A sum of squares for a compass model in a field on an infinite decorated chain of three sites per cell

Each site has a spin ½ with Pauli matrices X, Y, Z, and a string is a product of these. H is the sum of h over all shifts of the site numbers by multiples of 3. Enclose the ground-state energy per cell, e₀, for
  (a) h = 4Z₁Z₃ + 4X₂X₃ + 2Y₃Y₆ − Y₁ − Y₂ − Y₃
  (b) h = −3Z₁Z₃ − 3X₂X₃ − Y₃Y₆ − Y₁ − Y₂ − 2Y₃

Bounds are rounded outwards (lower ones down, upper ones up). Unless stated otherwise, percentages come from the rounded numbers as printed.

(a) Giving each term its own lowest eigenvalue, e₀ ≥ −13. The aim is to write the energy as a constant plus squares A†A, whose means cannot be negative. H is unchanged by shifts. Average the ground state over them, and write ≃ between operators that then have equal means. In A†A, two strings with real coefficients leave a cross term only if they commute, and a relative factor i reverses that. Take
  A₁ = 12 + 9Z₁Z₃ + 9X₂X₃ + 4Y₃Y₆ − Y₃ − 2iZ₂X₃ + 2iX₁Z₃
    A₁†A₁ = 331 + 216Z₁Z₃ + 216X₂X₃ + 96Y₃Y₆ − 24Y₃ + 36Z₁Z₂Y₃ − 36Y₁ − 36Y₂ + 36X₁X₂Y₃ − 8Y₆ − 16Z₂Z₃Y₆ − 16X₁X₃Y₆ + 4Z₂Z₃ + 4X₁X₃ ≃ 331 + 216Z₁Z₃ + 216X₂X₃ + 96Y₃Y₆ − 32Y₃ + 36Z₁Z₂Y₃ − 36Y₁ − 36Y₂ + 36X₁X₂Y₃ − 16Z₂Z₃Y₆ − 16X₁X₃Y₆ + 4Z₂Z₃ + 4X₁X₃
  A₂ = Z₁Z₃ − X₂X₃ + iZ₂X₃ + iX₁Z₃
    A₂†A₂ = 4 − 2Z₁Z₂Y₃ − 2Y₁ − 2Y₂ − 2X₁X₂Y₃
  A₃ = 3 + 7Y₃Y₆ − 2Y₃ + iZ₂X₃ − iX₁Z₃ + 5iY₃Z₄X₆ − 5iY₃X₅Z₆
    A₃†A₃ = 114 + 42Y₃Y₆ − 12Y₃ − 28Y₆ + 14Z₂Z₃Y₆ + 14X₁X₃Y₆ + 70Z₄Z₆ + 70X₅X₆ − 4Z₂Z₃ − 4X₁X₃ ≃ 114 + 42Y₃Y₆ − 40Y₃ + 14Z₂Z₃Y₆ + 14X₁X₃Y₆ + 70Z₁Z₃ + 70X₂X₃ − 4Z₂Z₃ − 4X₁X₃
Let W = A₁†A₁ + 18A₂†A₂ + A₃†A₃, and compare it with the energy term by term:
operator | coefficient in W | in 72h
Z₁Z₃ | 216 + 70 = 286 | 288
X₂X₃ | 216 + 70 = 286 | 288
Y₃Y₆ | 96 + 42 = 138 | 144
Y₁ | −36 + 18·(−2) = −72 | −72
Y₂ | −36 + 18·(−2) = −72 | −72
Y₃ | −32 − 40 = −72 | −72
Z₁Z₂Y₃ | 36 + 18·(−2) = 0 | 0
X₁X₂Y₃ | 36 + 18·(−2) = 0 | 0
Z₂Z₃Y₆ | −16 + 14 = −2 | 0
X₁X₃Y₆ | −16 + 14 = −2 | 0
Z₂Z₃ | 4 − 4 = 0 | 0
X₁X₃ | 4 − 4 = 0 | 0
1 | 331 + 18·4 + 114 = 517 | 0
So 72h ≃ W − 517 + 2Z₁Z₃ + 2X₂X₃ + 6Y₃Y₆ + 2Z₂Z₃Y₆ + 2X₁X₃Y₆. As ⟨W⟩ ≥ 0 and no string's mean exceeds 1 in size, e₀ ≥ (−517 − 2 − 2 − 6 − 2 − 2)/72 = −59/8 = −7.375.

For an upper bound, take the state (unnormalized, with Z = 1 on ↑), repeated every three sites:
  3|↑↑↑⟩ + (−1 + 4i)|↑↑↓⟩ + (1 − i)|↑↓↑⟩ − 7|↑↓↓⟩ + (1 + 6i)|↓↑↑⟩ − i|↓↑↓⟩ + (−2 + 2i)|↓↓↑⟩ − 3i|↓↓↓⟩ on sites 1, 2 and 3, with ⟨Y₁⟩ = 20/33, ⟨Y₂⟩ = 13/22, ⟨Y₃⟩ = 5/33, ⟨Z₁Z₃⟩ = −15/22, ⟨X₂X₃⟩ = −23/33
A term's mean is the product of its parts' means in the blocks. This gives ⟨h⟩ = 4·(−15/22) + 4·(−23/33) + 2·(5/33)·(5/33) − 20/33 − 13/22 − 5/33 ≤ −6.8177.

Hence −7.375 ≤ e₀ ≤ −6.8177, a gap of 8.2% of the trial energy's depth below the spectrum's mean (at 0). A ring of 12 sites gives −7.073 (uncertified). Of the unrounded lower bound's slack in that ring, in shares rounded to add up, the squares in turn hold 36%, 0%, 22%, and the leftover terms 42%.

(b) Term by term, e₀ ≥ −11. Average as before. Take
  A₁ = 2X₂X₃ − Y₂ − 2iZ₂X₃
    A₁†A₁ = 9 − 8Y₂ − 4X₂X₃
  A₂ = 2 − Z₁Z₃ − 2Y₁
    A₂² = 9 − 4Z₁Z₃ − 8Y₁
  A₃ = 5Z₄ − 10Z₆ − 5iX₆ − 2iY₃X₆ + 5iX₅Y₆
    A₃†A₃ = 179 − 100Z₄Z₆ − 100Y₆ − 40Y₃Y₆ − 100X₅X₆ + 20Y₃ ≃ 179 − 100Z₁Z₃ − 80Y₃ − 40Y₃Y₆ − 100X₂X₃
Let W = 5A₁†A₁ + 5A₂² + A₃†A₃:
operator | in W | in 40h
Z₁Z₃ | 5·(−4) − 100 = −120 | −120
X₂X₃ | 5·(−4) − 100 = −120 | −120
Y₃Y₆ | −40 | −40
Y₁ | 5·(−8) = −40 | −40
Y₂ | 5·(−8) = −40 | −40
Y₃ | −80 | −80
1 | 5·9 + 5·9 + 179 = 269 | 0
So 40h ≃ W − 269. As ⟨W⟩ ≥ 0, e₀ ≥ −6.725.

For an upper bound, take the state, repeated every three sites:
  2|↑↑↑⟩ + 2i|↑↑↓⟩ + 3i|↑↓↑⟩ − |↑↓↓⟩ + i|↓↑↑⟩ − 3|↓↑↓⟩ − 2|↓↓↑⟩ − 2i|↓↓↓⟩ on sites 1, 2 and 3, with ⟨Y₁⟩ = ⟨Y₂⟩ = 8/9, ⟨Y₃⟩ = 7/9, ⟨Z₁Z₃⟩ = ⟨X₂X₃⟩ = 4/9
This gives ⟨h⟩ = −3·(4/9) − 3·(4/9) − (7/9)·(7/9) − 8/9 − 8/9 − 2·(7/9) = −535/81 ≤ −6.6049.

Hence −6.725 ≤ e₀ ≤ −6.6049, a gap of 1.8% of the trial energy's depth below the spectrum's mean (at 0). A ring of 12 sites gives −6.633. The squares hold 23%, 23%, 54%.